A lower bound worked in full for HPOH⁺, (4e, 4o)

The model geometry is planar Cs, with these bond lengths in Å: P–O 1.57; O–H1 0.98; P–H2 1.44. Angles: H1–O–P 118°, H2–P–O 95°. Dihedral: H1–O–P–H2 180°. H is the Coulomb Hamiltonian of 4 electrons in the 4 natural orbitals of a ¹A′ CASSCF/cc-pVDZ solution, with 10 inner orbitals (9 a′, 1 a″) kept full.

Orbitals (Cs labels; main atomic weights):
1 (a′): σ(P–O); O 2p 69%, P 3p 25%
2 (a″): π(P–O); O 2p 82%, P 3p 17%
3 (a″): π*(P–O); P 3p 60%, O 2p 15%, non-valence 25%
4 (a′): σ*(P–O); P 3p 48%, O 2p 17%, non-valence 20%

With E_pq = Σ_σ a†_pσ a_qσ, and leaving out the constant energy of the nuclei and inner orbitals, H = Σ h_pq E_pq + ½ Σ (pq|rs)(E_pq E_rs − δ_qr E_ps). The integrals below, rounded to whole millihartrees (mEh), define this finite model, whose lower bounds say nothing about the continuum. Those not related to them by permutation symmetry are zero.
h₁₁ = −2930, h₂₂ = −2624, h₃₃ = −1879, h₄₄ = −1850, h₁₄ = −468, h₂₃ = 482
(11|11) = 721, (22|22) = 630, (33|33) = 524, (44|44) = 668, (11|22) = 599, (11|33) = 535, (11|44) = 669, (22|33) = 541, (22|44) = 565, (33|44) = 538
(12|12) = 42, (13|13) = 17, (14|14) = 182, (23|23) = 166, (24|24) = 26, (34|34) = 42
(11|14) = 168, (11|23) = −147, (12|13) = −8, (12|24) = 11, (12|34) = −35, (13|24) = −20, (13|34) = 2, (14|22) = 155, (14|23) = −139, (14|33) = 97, (14|44) = 137, (22|23) = −184, (23|33) = −117, (23|44) = −122, (24|34) = −4

Enclose its lowest singlet energy E by a trial state and a certificate short enough to check.

Energy bounds are rounded outwards (lower ones down, upper ones up), and floors on eigenvalues and the certificate's constant are rounded down. Gaps come from the printed energies.

The determinant Φ with occupations |2200⟩ has E₀ = 2h₁₁ + 2h₂₂ + (11|11) + (22|22) + 4(11|22) − 2(12|12) = −7445. These orthogonal functions have its spin:
E₃₂E₄₁Φ, with squared norm 4 and coupling to Φ −2(13|24) + 4(14|23) = −516
E₃₂²Φ/2, with coupling to Φ (23|23) = 166, lies −2h₂₂ + 2h₃₃ − (22|22) + (33|33) − 4(11|22) + 4(11|33) + 2(12|12) − 2(13|13) = 1178 above it
E₄₁²Φ/2, with coupling to Φ (14|14) = 182
E₃₁²E₄₂²Φ/4, with coupling to Φ 0
On Φ and these, H − E₀ has the lower triangle [0; −516, 7574; 166, −486, 1178; 182, −486, 0, 2003; 0, −516, 182, 166, 3247]. The coefficients 1, 0.06, −0.11, −0.08, 0.02 give E ≤ −7445 − 63.4114/1.0333 ≤ −7506.36. Full CI, which is numerically exact, gives E ≤ −7508.845, so the correlation energy E₀ − E is 63.845 mEh.

On 4 electrons, H is a sum over pairs of K = (h + h′)/3 + v, where h and h′ act on the pair's two electrons and v is their repulsion. A singlet has on average 3 singlet and 3 triplet pairs. Each costs at least K's lowest eigenvalue for its spin (the D condition). The normalized pair 11 has 2×(−2930)/3 + 721 = −1232.3, and 12 has (−2930 − 2624)/3 + 599 ± 42. Here are K's blocks, as rounded lower triangles, each with a floor on its eigenvalues that was proved by exact elimination.
Singlet 11, 14, 22, 23, 33, 44: [−1232.3; 17.0, −742.3; 42.0, 15.6, −1119.3; −11.3, −55.0, −33.0, −794.0; 17.0, 2.8, 166.0, 61.8, −728.7; 182.0, −26.9, 26.0, −5.7, 42.0, −565.3] ≥ −1288.4
Singlet 12, 13, 24, 34: [−1210.3; 5.7, −1051.0; 10.0, −174.0, −900.3; −159.0, −57.0, 34.7, −663.0] ≥ −1254.2
Triplet 12, 13, 24, 34: [−1294.3; 21.7, −1085.0; 12.0, 104.0, −952.3; 119.0, 61.0, 42.7, −747.0] ≥ −1319.5
Triplet 14, 23: [−1106.3; −15.0, −1126.0] ≥ −1134.2
So E ≥ −3×1288.4 − 3×1319.5 = −7823.7, a gap of 493% of the correlation energy.

Holes give the Q condition. The full shell has the Fock elements F₁₁ = −2930 + 721 + 2×599 − 42 + 2×535 − 17 + 2×669 − 182 = 1156, F₂₂ = −2624 + 630 + 2×599 − 42 + 2×541 − 166 + 2×565 − 26 = 1182, F₃₃ = −1879 + 524 + 2×535 − 17 + 2×541 − 166 + 2×538 − 42 = 1648, F₄₄ = −1850 + 668 + 2×669 − 182 + 2×565 − 26 + 2×538 − 42 = 2112, F₁₄ = 328 and F₂₃ = −345, and the energy tr(h + F) = −3185. Its 4 holes have −F for h and the same repulsion, and form 3 singlet and 3 triplet pairs.
Singlet 11, 14, 22, 23, 33, 44: [−49.7; 83.0, −238.3; 42.0, 15.6, −158.0; −11.3, −55.0, −97.6, −236.3; 17.0, 2.8, 166.0, −2.8, −574.7; 182.0, 39.1, 26.0, −5.7, 42.0, −740.0] ≥ −792.3
Singlet 12, 13, 24, 34: [−138.3; −40.0, −382.7; 56.7, −174.0, −507.0; −159.0, −10.3, −11.0, −673.3] ≥ −718.6
Triplet 12, 13, 24, 34: [−222.3; −24.0, −416.7; −34.7, 104.0, −559.0; 119.0, 14.3, −3.0, −757.3] ≥ −783.7
Triplet 14, 23: [−602.3; −15.0, −568.3] ≥ −608.1
So E ≥ −3185 − 3×792.3 − 3×783.7 = −7913.0, a gap of 633%.

Subtracting squares first does better. Let γ_pq = ⟨E_pq⟩ and Γ_pq,rs = Σ_στ ⟨a†_pσ a†_qτ a_sτ a_rσ⟩ = Γ_qp,sr = Γ_rs,pq in a real state, so that ⟨H⟩ = Σ h_pq γ_pq + ½ Σ (pr|qs) Γ_pq,rs. ‖B‖² is ⟨B†B⟩ summed over any spin components, and P†_pq = a†_p↑a†_q↓ + a†_q↑a†_p↓ (one term if p = q).
s₁ = ‖E₂₃ − 0.59E₁₄ + 0.19E₃₂ − 0.17E₄₁‖² = 0.0289γ₁₁ + 0.0361γ₂₂ + γ₃₃ + 0.3481γ₄₄ + 0.377Γ₁₄,₄₁ + 1.0361Γ₂₃,₃₂ + 0.2006Γ₁₁,₄₄ − 0.5642Γ₁₂,₄₃ − 1.2446Γ₁₃,₄₂ + 0.38Γ₂₂,₃₃
s₂ = ‖E₁₂ − 0.54E₄₃ + 0.08E₂₄‖² = γ₂₂ + 0.2916γ₃₃ + 0.0064γ₄₄ + Γ₁₂,₂₁ + 0.0064Γ₂₄,₄₂ + 0.2916Γ₃₄,₄₃ − 1.08Γ₁₃,₂₄ + 0.16Γ₁₄,₂₂ − 0.0864Γ₂₃,₄₄
s₃ = ‖P†₂₂ − 0.23P†₂₃ + 0.1P†₃₃‖² = 1.1158 − 1.0529γ₂₂ − 0.0629γ₃₃ + 0.506γ₂₃ + 0.5Γ₂₂,₂₂ + 0.0529Γ₂₃,₂₃ + 0.0529Γ₂₃,₃₂ + 0.005Γ₃₃,₃₃ − 0.46Γ₂₂,₂₃ + 0.1Γ₂₂,₃₃ − 0.046Γ₂₃,₃₃
s₄ = ‖P†₁₁ + 0.27P†₂₂ + 0.11P†₄₄ + 0.05P†₃₃‖² = 1.0875 − γ₁₁ − 0.0729γ₂₂ − 0.0025γ₃₃ − 0.0121γ₄₄ + 0.5Γ₁₁,₁₁ + 0.03645Γ₂₂,₂₂ + 0.00125Γ₃₃,₃₃ + 0.00605Γ₄₄,₄₄ + 0.27Γ₁₁,₂₂ + 0.05Γ₁₁,₃₃ + 0.11Γ₁₁,₄₄ + 0.0135Γ₂₂,₃₃ + 0.0297Γ₂₂,₄₄ + 0.0055Γ₃₃,₄₄
s₅ = ‖E₁₃ − 0.48E₂₄ − 0.08E₂₁‖² = 0.0064γ₁₁ + γ₃₃ + 0.2304γ₄₄ + 0.0768γ₁₄ + 0.0064Γ₁₂,₂₁ + Γ₁₃,₃₁ + 0.2304Γ₂₄,₄₂ − 0.16Γ₁₁,₂₃ + 0.0768Γ₁₂,₂₄ − 0.96Γ₁₄,₃₂
s₆ = ‖E₁₄ − 0.18E₃₃ − 0.11E₃₂ + 0.1E₄₁‖² = 0.01γ₁₁ + 0.0121γ₂₂ + 0.0324γ₃₃ + γ₄₄ + 0.0396γ₂₃ + 1.01Γ₁₄,₄₁ + 0.0121Γ₂₃,₃₂ + 0.0324Γ₃₃,₃₃ + 0.2Γ₁₁,₄₄ − 0.22Γ₁₂,₄₃ − 0.022Γ₁₃,₄₂ − 0.396Γ₁₃,₄₃ + 0.0396Γ₂₃,₃₃
s₇ = ‖P†₁₄ + 0.98P†₁₁‖² = 2.9604 − 1.9604γ₁₁ − γ₄₄ − 1.96γ₁₄ + 0.4802Γ₁₁,₁₁ + Γ₁₄,₁₄ + Γ₁₄,₄₁ + 1.96Γ₁₁,₁₄
s₈ = ‖P†₁₂ − 0.36P†₁₃ − 0.12P†₃₄‖² = 2.288 − 1.1296γ₁₁ − γ₂₂ − 0.144γ₃₃ − 0.0144γ₄₄ − 0.0864γ₁₄ + 0.72γ₂₃ + Γ₁₂,₁₂ + Γ₁₂,₂₁ + 0.1296Γ₁₃,₁₃ + 0.1296Γ₁₃,₃₁ + 0.0144Γ₃₄,₃₄ + 0.0144Γ₃₄,₄₃ − 0.72Γ₁₂,₁₃ − 0.72Γ₁₂,₃₁ − 0.24Γ₁₂,₃₄ − 0.24Γ₁₂,₄₃ + 0.0864Γ₁₃,₃₄ + 0.0864Γ₁₃,₄₃
s₉ = ‖P†₂₂ − 0.27P†₁₁ + 0.12P†₃₃ + 0.01P†₄₄‖² = 1.0874 − 0.0729γ₁₁ − γ₂₂ − 0.0144γ₃₃ − 0.0001γ₄₄ + 0.03645Γ₁₁,₁₁ + 0.5Γ₂₂,₂₂ + 0.0072Γ₃₃,₃₃ + 0.00005Γ₄₄,₄₄ − 0.27Γ₁₁,₂₂ − 0.0324Γ₁₁,₃₃ − 0.0027Γ₁₁,₄₄ + 0.12Γ₂₂,₃₃ + 0.01Γ₂₂,₄₄ + 0.0012Γ₃₃,₄₄
s₁₀ = ‖E₂₄ + 0.5E₁₃ + 0.29E₂₁‖² = 0.0841γ₁₁ + 0.25γ₃₃ + γ₄₄ + 0.58γ₁₄ + 0.0841Γ₁₂,₂₁ + 0.25Γ₁₃,₃₁ + Γ₂₄,₄₂ + 0.29Γ₁₁,₂₃ + 0.58Γ₁₂,₂₄ + Γ₁₄,₃₂

In ⟨H⟩ − 291s₁ − 134s₂ − 199s₃ − 178s₄ − 119.2s₅ − 316s₆ − 17.6s₇ − 25s₈ − 32s₉ − 9.4s₁₀, these coefficients change:
constant: −1.1158×199 − 1.0875×178 − 2.9604×17.6 − 2.288×25 − 1.0874×32 ≥ −559.72
γ₁₁: −2930 − 0.0289×291 + 178 − 0.0064×119.2 − 0.01×316 + 1.9604×17.6 + 1.1296×25 + 0.0729×32 − 0.0841×9.4 ≈ −2700.05
γ₂₂: −2624 − 0.0361×291 − 134 + 1.0529×199 + 0.0729×178 − 0.0121×316 + 25 + 32 ≈ −2492.83
γ₃₃: −1879 − 291 − 0.2916×134 + 0.0629×199 + 0.0025×178 − 119.2 − 0.0324×316 + 0.144×25 + 0.0144×32 − 0.25×9.4 ≈ −2323.84
γ₄₄: −1850 − 0.3481×291 − 0.0064×134 + 0.0121×178 − 0.2304×119.2 − 316 + 17.6 + 0.0144×25 + 0.0001×32 − 9.4 ≈ −2284.9
γ₁₄: −936 − 0.0768×119.2 + 1.96×17.6 + 0.0864×25 − 0.58×9.4 ≈ −913.95
γ₂₃: 964 − 0.506×199 − 0.0396×316 − 0.72×25 ≈ 832.79
Γ₁₁,₁₁: 360.5 − 0.5×178 − 0.4802×17.6 − 0.03645×32 ≈ 261.88
Γ₁₂,₁₂: 599 − 25 = 574
Γ₁₂,₂₁: 42 − 134 − 0.0064×119.2 − 25 − 0.0841×9.4 ≈ −118.55
Γ₁₃,₁₃: 535 − 0.1296×25 = 531.76
Γ₁₃,₃₁: 17 − 119.2 − 0.1296×25 − 0.25×9.4 = −107.79
Γ₁₄,₁₄: 669 − 17.6 = 651.4
Γ₁₄,₄₁: 182 − 0.377×291 − 1.01×316 − 17.6 ≈ −264.47
Γ₂₂,₂₂: 315 − 0.5×199 − 0.03645×178 − 0.5×32 ≈ 193.01
Γ₂₃,₂₃: 541 − 0.0529×199 ≈ 530.47
Γ₂₃,₃₂: 166 − 1.0361×291 − 0.0529×199 − 0.0121×316 ≈ −149.86
Γ₂₄,₄₂: 26 − 0.0064×134 − 0.2304×119.2 − 9.4 ≈ −11.72
Γ₃₃,₃₃: 262 − 0.005×199 − 0.00125×178 − 0.0324×316 − 0.0072×32 ≈ 250.31
Γ₃₄,₃₄: 538 − 0.0144×25 = 537.64
Γ₃₄,₄₃: 42 − 0.2916×134 − 0.0144×25 ≈ 2.57
Γ₄₄,₄₄: 334 − 0.00605×178 − 0.00005×32 ≈ 332.92
Γ₁₁,₁₄: 336 − 1.96×17.6 ≈ 301.5
Γ₁₁,₂₂: 42 − 0.27×178 + 0.27×32 = 2.58
Γ₁₁,₂₃: −16 + 0.16×119.2 − 0.29×9.4 ≈ 0.35
Γ₁₁,₃₃: 17 − 0.05×178 + 0.0324×32 ≈ 9.14
Γ₁₁,₄₄: 182 − 0.2006×291 − 0.11×178 − 0.2×316 + 0.0027×32 ≈ 40.93
Γ₁₂,₁₃: −294 + 0.72×25 = −276
Γ₁₂,₂₄: 22 − 0.0768×119.2 − 0.58×9.4 ≈ 7.39
Γ₁₂,₃₁: −16 + 0.72×25 = 2
Γ₁₂,₃₄: −40 + 0.24×25 = −34
Γ₁₂,₄₃: −278 + 0.5642×291 + 0.22×316 + 0.24×25 ≈ −38.3
Γ₁₃,₂₄: −70 + 1.08×134 = 74.72
Γ₁₃,₃₄: 4 − 0.0864×25 = 1.84
Γ₁₃,₄₂: −278 + 1.2446×291 + 0.022×316 ≈ 91.13
Γ₁₃,₄₃: 194 + 0.396×316 − 0.0864×25 ≈ 316.98
Γ₁₄,₂₂: 22 − 0.16×134 = 0.56
Γ₁₄,₃₂: −40 + 0.96×119.2 − 9.4 ≈ 65.03
Γ₂₂,₂₃: −368 + 0.46×199 = −276.46
Γ₂₂,₃₃: 166 − 0.38×291 − 0.1×199 − 0.0135×178 − 0.12×32 ≈ 29.28
Γ₂₂,₄₄: 26 − 0.0297×178 − 0.01×32 ≈ 20.39
Γ₂₃,₃₃: −234 + 0.046×199 − 0.0396×316 ≈ −237.36
Γ₂₃,₄₄: −8 + 0.0864×134 ≈ 3.58
Γ₃₃,₄₄: 42 − 0.0055×178 − 0.0012×32 ≈ 40.98
Sharing each, unrounded, among its equal moments gives new integrals, and a new K.
Singlet 11, 14, 22, 23, 33, 44: [−1276.27; −2.22, −1274.72; 2.58, 0.40, −1275.86; 0.24, −2.48, 0.80, −1224.94; 9.14, 2.83, 29.28, 28.45, −1048.60; 40.93, −21.67, 20.39, 2.53, 40.98, −857.42] ≥ −1280.38
Singlet 12, 13, 24, 34: [−1275.51; 1.80, −1250.66; 6.37, 82.93, −1039.30; −36.15, 7.08, 12.80, −996.04] ≥ −1280.38
Triplet 12, 13, 24, 34: [−1038.40; −0.20, −1035.08; 1.02, −8.21, −1015.85; 2.15, −5.24, 20.80, −1001.17] ≥ −1038.54
Triplet 14, 23: [−745.78; −67.52, −925.23] ≥ −947.80
So E ≥ −559.72 − 3×1280.38 − 3×1038.54 = −7516.48, a gap of 12%, and with the short trial state −7516.48 ≤ E ≤ −7506.36.

What each square buys, with the weights optimized afresh each time:
square | E ≥ with those up to it | E ≥ with all but it
s₁ | −7740 | −7651.1
s₂ | −7682.4 | −7609.4
s₃ | −7628.0 | −7589.7
s₄ | −7606.5 | −7594.9
s₅ | −7584.8 | −7559.2
s₆ | −7538.1 | −7565.3
s₇ | −7530.0 | −7527.3
s₈ | −7520.9 | −7529.8
s₉ | −7517.0 | −7520.9
s₁₀ | −7516.4 | −7517.0

A semidefinite program over all squares of aa, a†a† and a†a (DQG) certifies −7510.095 (a gap of 2.0%, in 0.02 s). Adding T1 and T2′, the sums of two squares of cubic operators whose three-electron terms cancel, gives −7508.991 (a gap of 0.23%, in 0.05 s).